Temple's inequality for a quadratic-plus-quartic potential in three dimensions

(a) A particle in three dimensions has H = −∇² + V with V = 9r⁴ + r² (ħ²/2m = 1). E₀ is its lowest energy. Enclose E₀ from the mean and variance of H in simple states, with a proved bound on the next level.
(b) E₀ is its lowest energy with angular momentum ℓ = 2. The rest is as in (a).
(c) E₀ is its lowest energy with angular momentum ℓ = 3. The rest is as in (a).

Bounds are rounded outwards (lower ones down, upper ones up). Gaps and percentages come from the rounded numbers as printed.

(a) The ground state has no node, so work among radial states. Here ∇²ψ = ψ″ + 2ψ′/r, with weight r².

Let E₁ be the next level in this sector. The harmonic potential V₀ = 16r² has levels eₙ = 4(4n + 3). Since
  V − V₀ + 25/4 = 9r⁴ − 15r² + 25/4 = 9(r² − 5/6)² ≥ 0
min–max gives E₁ ≥ 28 − 25/4 = 87/4.

If E₁ ≥ ρ, then (H − E₀)(H − ρ) ≥ 0, so a state of mean energy η < ρ and variance σ² gives Temple's bounds η − σ²/(ρ − η) ≤ E₀ ≤ η. Take ρ = 87/4.

For ψ = φ = e^(−2r²), (H − 12)ψ = (9r⁴ − 15r²)φ. Averaging over the normalized φ², ⟨rⁿ⁺²⟩/⟨rⁿ⟩ = (n + 3)/8, so ⟨r²⟩ = 3/8, ⟨r⁴⟩ = 15/64, ⟨r⁶⟩ = 105/512 and ⟨r⁸⟩ = 945/4096. Then
  (ψ, (H − 12)ψ) = ⟨9r⁴ − 15r²⟩ = 135/64 − 45/8 = −225/64
  ‖(H − 12)ψ‖² = ⟨81r⁸ − 270r⁶ + 225r⁴⟩ = 76545/4096 − 14175/256 + 3375/64 = 65745/4096
so η = 12 − 225/64 = 543/64 and σ² = 65745/4096 − (225/64)² = 945/256. Thus E₀ ≥ 543/64 − (945/256)/(87/4 − 543/64) > 8.206.

So 8.206 ≤ E₀ ≤ 8.485, a gap of 3.3% of the zero-point energy. Numerically (uncertified) E₀ ≈ 8.3308. On the same scale the lower bound misses it by 1.5%, and the upper by 1.9%. By Eckart's inequality this state has a squared overlap of at least (ρ − η)/(ρ − E₀) ≥ (849/64)/(87/4 − 8.206) ≥ 0.979 with the true one.

(b) Writing ψ = r²Yf(r), with Y a spherical harmonic, makes f a radial function in 7 dimensions, with ∇²f = f″ + 6f′/r and weight r⁶.

The harmonic potential V₀ = 25r² has levels eₙ = 5(4n + 7). Since
  V − V₀ + 16 = 9r⁴ − 24r² + 16 = 9(r² − 4/3)² ≥ 0
min–max gives E₁ ≥ 55 − 16 = 39.

Take ρ = 39.

For f = φ = e^(−9r²/4), (H − 63/2)f = (9r⁴ − 77r²/4)φ. Averaging over the normalized φ², ⟨rⁿ⁺²⟩/⟨rⁿ⟩ = (n + 7)/9, so ⟨r²⟩ = 7/9, ⟨r⁴⟩ = 7/9, ⟨r⁶⟩ = 77/81 and ⟨r⁸⟩ = 1001/729. Then
  (f, (H − 63/2)f) = ⟨9r⁴ − 77r²/4⟩ = 7 − 539/36 = −287/36
  ‖(H − 63/2)f‖² = ⟨81r⁸ − 693r⁶/2 + 5929r⁴/16⟩ = 1001/9 − 5929/18 + 41503/144 = 10087/144
so η = 63/2 − 287/36 = 847/36 and σ² = 10087/144 − (287/36)² = 4207/648. Thus E₀ ≥ 847/36 − (4207/648)/(39 − 847/36) = 51485/2228 > 23.10.

So 23.10 ≤ E₀ ≤ 23.53, a gap of 1.8% of the height above the bottom of the well. Numerically (uncertified) E₀ ≈ 23.367. On the same scale the lower bound misses it by 1.1%, and the upper by 0.70%. By Eckart's inequality this state has a squared overlap of at least (ρ − η)/(ρ − E₀) ≥ (557/36)/(39 − 23.1) ≥ 0.973 with the true one.

(c) Writing ψ = r³Yf(r), with Y a spherical harmonic, makes f a radial function in 9 dimensions, with ∇²f = f″ + 8f′/r and weight r⁸.

The harmonic potential V₀ = 25r² has levels eₙ = 5(4n + 9). Since
  V − V₀ + 16 = 9r⁴ − 24r² + 16 = 9(r² − 4/3)² ≥ 0
min–max gives E₁ ≥ 65 − 16 = 49.

Take ρ = 49.

For f = φ = e^(−5r²/2), (H − 45)f = (9r⁴ − 24r²)φ. Averaging over the normalized φ², ⟨rⁿ⁺²⟩/⟨rⁿ⟩ = (n + 9)/10, so ⟨r²⟩ = 9/10, ⟨r⁴⟩ = 99/100, ⟨r⁶⟩ = 1287/1000 and ⟨r⁸⟩ = 3861/2000. Then
  (f, (H − 45)f) = ⟨9r⁴ − 24r²⟩ = 891/100 − 108/5 = −1269/100
  ‖(H − 45)f‖² = ⟨81r⁸ − 432r⁶ + 576r⁴⟩ = 312741/2000 − 69498/125 + 14256/25 = 341253/2000
so η = 45 − 1269/100 = 3231/100 and σ² = 341253/2000 − (1269/100)² = 5994/625. Thus E₀ ≥ 3231/100 − (5994/625)/(49 − 3231/100) > 31.73.

So 31.73 ≤ E₀ ≤ 32.31, a gap of 1.8% of the height above the bottom of the well. Numerically (uncertified) E₀ ≈ 32.019. On the same scale the lower bound misses it by 0.90%, and the upper by 0.91%. By Eckart's inequality this state has a squared overlap of at least (ρ − η)/(ρ − E₀) ≥ (1669/100)/(49 − 31.73) ≥ 0.966 with the true one.